A four-state model of the π population of C3 in NH₂CHCHCHS, bounded by hand

C₃H₅NS is the planar all-trans zigzag NH₂–CH–CH–CH–S, numbered 1 to 5 in that order. Its chain bonds lie in the yz plane at ±30° to +y, with the even atoms towards +z, and all its angles are 120°. It has N1–C2 = 1.36, C2–C3 = 1.38, C3–C4 = 1.43, C4–S5 = 1.66, N–H = 1.01 and C–H = 1.09 Å. Take the Coulomb Hamiltonian Ĥ of 6 π electrons (40 more are frozen) in 5 orbitals: π₁² π₂² π₃² of Hartree–Fock (RHF) in cc-pVDZ, and the 2 virtual π combinations closest to the STO-3G space. A is the π population of C3, the number of electrons in its atomic orbital. Atomic orbitals are the valence STO-3G functions, projected on the active orbitals and Löwdin-orthogonalized.

Keep only the RHF determinant Φ and the normalized parts π₃² → π₄² of ĤΦ, π₃ → π₅ of AΦ and π₂² → π₄² of ĤΦ. In that order, rounding defines a finite model. With rows separated by semicolons, the energy above Φ's, in 0.01 Eh, is
H = [0, 6, 0, 7; 6, 51, −7, 9; 0, −7, 44, 0; 7, 9, 0, 70],
and A = 1.1863 + 0.01B, with
B = [0, 0, 46, 0; 0, −52, 0, 0; 46, 0, 13, 0; 0, 0, 0, −42].
Enclose ⟨B⟩ in the lowest eigenvector ψ of H, whose eigenvalue is E₀. Bounds are rounded outwards.

The bounds on s² and 2sΔ, and the second proof's energy U, are rounded up before they are used. Widths and the percentage come from the printed numbers.

Without its first row and column, H has Gershgorin discs that start at 51 − 7 − 9 = 35, 44 − 7 = 37 and 70 − 9 = 61. By interlacing, its second eigenvalue is at least β = 35. The discs of B give −52 ≤ B ≤ 59. A trial vector with mean energy U and variance σ² is within an angle of ψ whose sine s obeys s² ≤ σ²/(σ² + (β − U)²). If B has mean b and variance Δ² in it, splitting ψ along and across it gives b − 2sΔ − s²(b + 52) ≤ ⟨B⟩ ≤ b + 2sΔ + s²(59 − b).

Φ itself has U = b = 0, σ² = 6² + 7² = 85 and Δ² = 46² = 2116. So s² ≤ 85/(85 + 35²) ≈ 0.0649, 2sΔ ≤ 23.5, and ⟨B⟩ lies in [−27, 28].

First-order perturbation theory gives (1, −6/51, 0/44, −7/70), and 20 times that rounds to v = (20, −2, 0, −2). Then v·v = 408, Hv = (−26, 0, 14, −18) and Bv = (0, 104, 920, 84), so U = −484/408 ≈ −1.18627, σ² = 1196/408 − U² ≈ 1.5241, b = −376/408 ≈ −0.922 and Δ² = 864272/408 − b² ≈ 2117. So s² ≤ 1.5241/(1.5241 + 36.186²) ≈ 0.00117, 2sΔ ≤ 3.15, and ⟨B⟩ lies in [−4.2, 2.3].

Correcting each entry but the first by its residual over H_ii − U gives (20, −2 + 2.4/52.2, −14/45.2, −2 + 20.4/71.2), and 5 times that rounds to v = (100, −10, −2, −9). Then v·v = 10185, Hv = (−123, 23, −18, −20) and Bv = (−92, 520, 4574, 378), so U = −12314/10185 ≈ −1.209033, σ² = 16382/10185 − U² ≈ 0.14668, b = −26950/10185 ≈ −2.646 and Δ² = 21343224/10185 − b² ≈ 2089. So s² ≤ 0.14668/(0.14668 + 36.209²) ≈ 0.000112, 2sΔ ≤ 0.968, and ⟨B⟩ lies in [−3.7, −1.6].

A second proof needs no gap. If H + λB − L is positive, its mean in ψ gives λ⟨B⟩ ≥ L − E₀ ≥ L − U, with U = −1.209 from the last v. Each L is just under the lowest eigenvalue of H + λB, found numerically, at the best of 12 round λ of each sign. For λ = 0.01 and L = −1.2391 that matrix is [1.2391, 6, 0.46, 7; 6, 51.7191, −7, 9; 0.46, −7, 45.3691, 0; 7, 9, 0, 70.8191]. Eliminating from the last row up, exactly but shown rounded, leaves [0.5472, 5.11041, 0.46; 5.11041, 50.57534, −7; 0.46, −7, 45.3691], then [0.54253, 5.18138; 5.18138, 49.49531], and finally 0.54253 − 5.18138²/49.49531 ≈ 0.0001. All pivots are positive, so ⟨B⟩ ≥ (−1.2391 + 1.209)/0.01 = −3.01.

For λ = −0.01 and L = −1.1938 that matrix is [1.1938, 6, −0.46, 7; 6, 52.7138, −7, 9; −0.46, −7, 45.0638, 0; 7, 9, 0, 71.6138]. Eliminating from the last row up, exactly but shown rounded, leaves [0.50957, 5.12028, −0.46; 5.12028, 51.58273, −7; −0.46, −7, 45.0638], then [0.50488, 5.04883; 5.04883, 50.49539], and finally 0.50488 − 5.04883²/50.49539 ≈ 7×10⁻⁵. All pivots are positive, so ⟨B⟩ ≤ (−1.1938 + 1.209)/(−0.01) = −1.52.

The second proof's interval is 1.4 times narrower than the first proof's best. Together they put ⟨B⟩ in [−3.01, −1.6], and this model's ⟨A⟩ in [1.1562, 1.1703]. Diagonalization (uncertified) gives E₀ = −1.2115, a second eigenvalue of 39.0 against β = 35, and ⟨B⟩ = −2.264, of whose size the width is 62%. With all ¹A′ states of these orbitals, ⟨A⟩ would be 1.149; the bounds cover neither the truncation nor the rounding.